How low can the lattice energy of rigid-ion Mn₃N₂ be, over all crystal structures?

Ions are modelled as classical hard spheres with central point charges: Mn²⁺ of radius 0.85 Å and N³⁻ of radius 1.45 Å. Two ions that don't overlap have the energy Z_i Z_j/r, with r in Å, so the unit is e²/(4πε₀ Å), about 14.4 eV. The radii only define a model, which needn't reproduce a real compound. Bound E₀, the infimum of the Ewald energy per formula unit over all periodic arrangements with the composition Mn₃N₂, at any density and with any cell.

Bounds are rounded outwards (lower ones down, upper ones up). Gaps and the bounds on M come from the printed energy bounds.

Onsager spreads each charge over its ion's surface. By Newton's theorem no pair energy changes, and the total with the self-energies Z²/(2R) is a nonnegative field energy. So E₀ ≥ −(12/0.85 + 18/1.45)/2 ≈ −(14.1176 + 12.4138)/2 ≥ −13.27. Shells of like sign may overlap, since that only lowers their repulsion. So the cations' shells can grow by δ if the anions' shrink by δ. The best δ solves 12/(0.85 + δ)² = 18/(1.45 − δ)², and δ = 0.18 gives E₀ ≥ −(12/1.03 + 18/1.27)/2 ≈ −(11.6505 + 14.1732)/2 ≥ −12.92.

The contact distances are Mn–Mn 1.7, Mn–N 2.3, N–N 2.9, and the radius ratio is 0.59. Each structure type (or its antitype) below has its free parameters tuned within a range and is shrunk until ions touch. Only the nearest shells are listed.
type | N around Mn | touching, to 0.5% | volume (Å³) | E, at most
corundum (c/a = 2.62) | 4 at 2.30, 2 at 3.87 | Mn–N | 74.7 | −10.881
La₂O₃ (c/a = 1.35) | 2.67 at 2.30, 2 at 2.45 | Mn–N | 64.6 | −10.721
The first is R-3c (hexagonal axes) with a = 5.824 and c/a = 2.619, N at (0, 0, 0.354), Mn at (0.286, 0, 1/4).
The corundum type lies 2.039 above the better smearing bound. No shells overlap in it, so all of that is field energy.

More generally, replace each pair energy by a smooth h_ij(r) that is no larger beyond contact. If the matrix of Fourier transforms ĥ_ij(k) is positive semidefinite, the sum of h over all pairs and self-pairs is a sum of squares over k, so E₀ ≥ −[3h_MnMn(0) + 2h_NN(0)]/2. A semidefinite program takes h_ij as a Gaussian-smoothed pair energy plus a polynomial in r² times a Gaussian, and interval arithmetic verifies it. Its dual is the relaxed optimum, a set of neighbour shells (uncertified, and counted only above 0.02 neighbours) that no crystal need have. Gaps are relative to the best lattice energy found.
method | N touching Mn | h_MnMn(0), h_NN(0) | lower bound | gap | seconds (per Gaussian width)
ionic radii | – | 4.706, 6.207 | −13.27 | 22% | –
shifted radii | – | 3.883, 7.087 | −12.92 | 19% | –
degree 3 | 6.87 | 3.4055, 6.6537 | −11.762 | 8.1% | 0.9
degree 7 | 6.1 | 3.410, 6.435 | −11.550 | 6.1% | 1.1
degree 15 | 6.05 | 3.4100, 6.4152 | −11.531 | 6.0% | 2.3
degree 23 | 6.05 | 3.4101, 6.4140 | −11.530 | 6.0% | 4.3
So −11.530 ≤ E₀ ≤ −10.881.

nearest shells | relaxed optimum | corundum type
Mn around Mn | 9.49 at 2.73, 17.6 at 4.17 | 2 at 2.88, 2 at 3.08
N around Mn | 6.05 at 2.30, 16.9 at 4.39 | 4 at 2.30, 2 at 3.87
N around N | 11.2 at 3.25, 9.11 at 4.59 | 1 at 3.17, 3 at 3.42
Without the hard cores between like charges, the gap grows by less than a hundredth of itself.

Write E = −6M/2.3, so that M is the Madelung constant at the contact distance. The corundum type has M ≥ 4.171, and no arrangement of these ions has M > 4.420.